Random pinning in a harmonic four-dimensional hypercubic lattice: the zero-point energy

Atoms of mass 1 on the infinite four-dimensional hypercubic lattice have one displacement x each. A site has 8 neighbours. A bond costs ½K(x_i − x_j)², with K = 1, and each site has a tether ½x². Independently, with probability 2/3, each tether has its stiffness multiplied by 9.
Bound the quantum ground-state energy per atom, e, with ħ = 1.

Bounds and ranges, including those in percent, are rounded outwards (lower ends down, upper ends up). Gaps and other percentages come from the printed bounds.

Let ξ = 1 or 9 be the factor on a tether's stiffness, so that ξ_k = ⟨ξᵏ⟩ = 19/3, 163/3, 1459/3, 13123/3. With D the force-constant matrix in mass-weighted coordinates, e = ½ tr √D per atom. This is 1.479517 to 1.479543 if every ξ = 1, and 2.054247 to 2.054248 if every ξ = 9. It is jointly concave in the ξ's and, as a trace norm, jointly convex in their square roots. By Jensen's inequality, the uniform crystal with ξ = 19/3 gives e ≤ 1.8835, and that with ξ = 49/9 = ⟨√ξ⟩² gives e ≥ 1.8227. Raising one ξ lowers D^(−1/2), and with it the slope of e in any other, so e is also concave in the probability. Two pure domains thus give e ≥ 1/3 × 1.479517 + 2/3 × 2.054247 ≥ 1.8626.

At most μ₀ = 1 mode per atom can have ω > 0. The moments μ_k = tr Dᵏ per atom are sums over closed walks on the atoms. Staying has the weight (8 + ξ)/m, and stepping along a bond −K/m. Using one tether j times brings a factor ξ_j:
μ₁ = 8 + ξ₁ = 43/3
μ₂ = 72 + 16ξ₁ + ξ₂ = 683/3
μ₃ = 704 + 216ξ₁ + 24ξ₂ + ξ₃ = 11587/3
μ₄ = 7336 + 2816ξ₁ + 416ξ₂ + 16ξ₁² + 32ξ₃ + ξ₄ = 615169/9

Now 2e sums ω over the modes, and μ_k sums ω²ᵏ. By Hölder's inequality, e ≤ ½√(μ₀μ₁) ≤ 1.8930 and e ≥ ½√(μ₁³/μ₂) ≥ 1.7982. Polynomials that are nonnegative for ω ≥ 0 and have no odd power beyond ω, summed over the modes, do better:
(ω − 3)²(ω − 4)²(ω² + 14ω + 61) = ω⁶ − 62ω⁴ + 2245ω² − 8232ω + 8784 ≥ 0, so 16464e ≤ 8784μ₀ + 2245μ₁ − 62μ₂ + μ₃, or e ≤ 1.8653.
ω(ω − 4)⁴(ω³ + 16ω² + 92.8ω + 204.8) = ω⁸ − 67.2ω⁶ + 1792ω⁴ − 28672ω² + 52428.8ω ≥ 0, so 104857.6e ≥ 28672μ₁ − 1792μ₂ + 67.2μ₃ − μ₄, or e ≥ 1.8518.

Such polynomials with n double roots need the moments up to μ_2n, and the best roots are Gauss nodes. The moments are exact, from an expansion in the fluctuations of ξ with the listed number of terms.
n | μ_2n/μ_(2n−1) | terms | e ≥ | e ≤ | gap/upper bound | seconds from n − 1 to n
2 | 17.7 | 58 | 1.8576 | 1.8647 | 0.38% | 0.004
3 | 18.6 | 282 | 1.86297 | 1.86372 | 0.040% | 0.008
4 | 19.2 | 1314 | 1.863529 | 1.863645 | 0.0062% | 0.02
5 | 19.7 | 6050 | 1.863621 | 1.863637 | 0.00086% | 0.08
6 | 20.1 | 27590 | 1.863632 | 1.863636 | 0.00021% | 0.4
In all, 1.863632 ≤ e ≤ 1.863636.

The random mixture lies 0.051% to 0.052% above two pure domains. At other probabilities, with n = 8:
probability | μ₁ | μ₂ | e ≥ | e ≤ | excess over domains
0.1 | 9.8 | 109.8 | 1.537433 | 1.537437 | 0.027% to 0.030%
0.25 | 11 | 141 | 1.624076 | 1.624079 | 0.052% to 0.055%
0.5 | 13 | 193 | 1.767995 | 1.767997 | 0.062% to 0.064%
0.75 | 15 | 245 | 1.911369 | 1.911370 | 0.041% to 0.043%
0.9 | 16.2 | 276.2 | 1.997152 | 1.997153 | 0.018% to 0.019%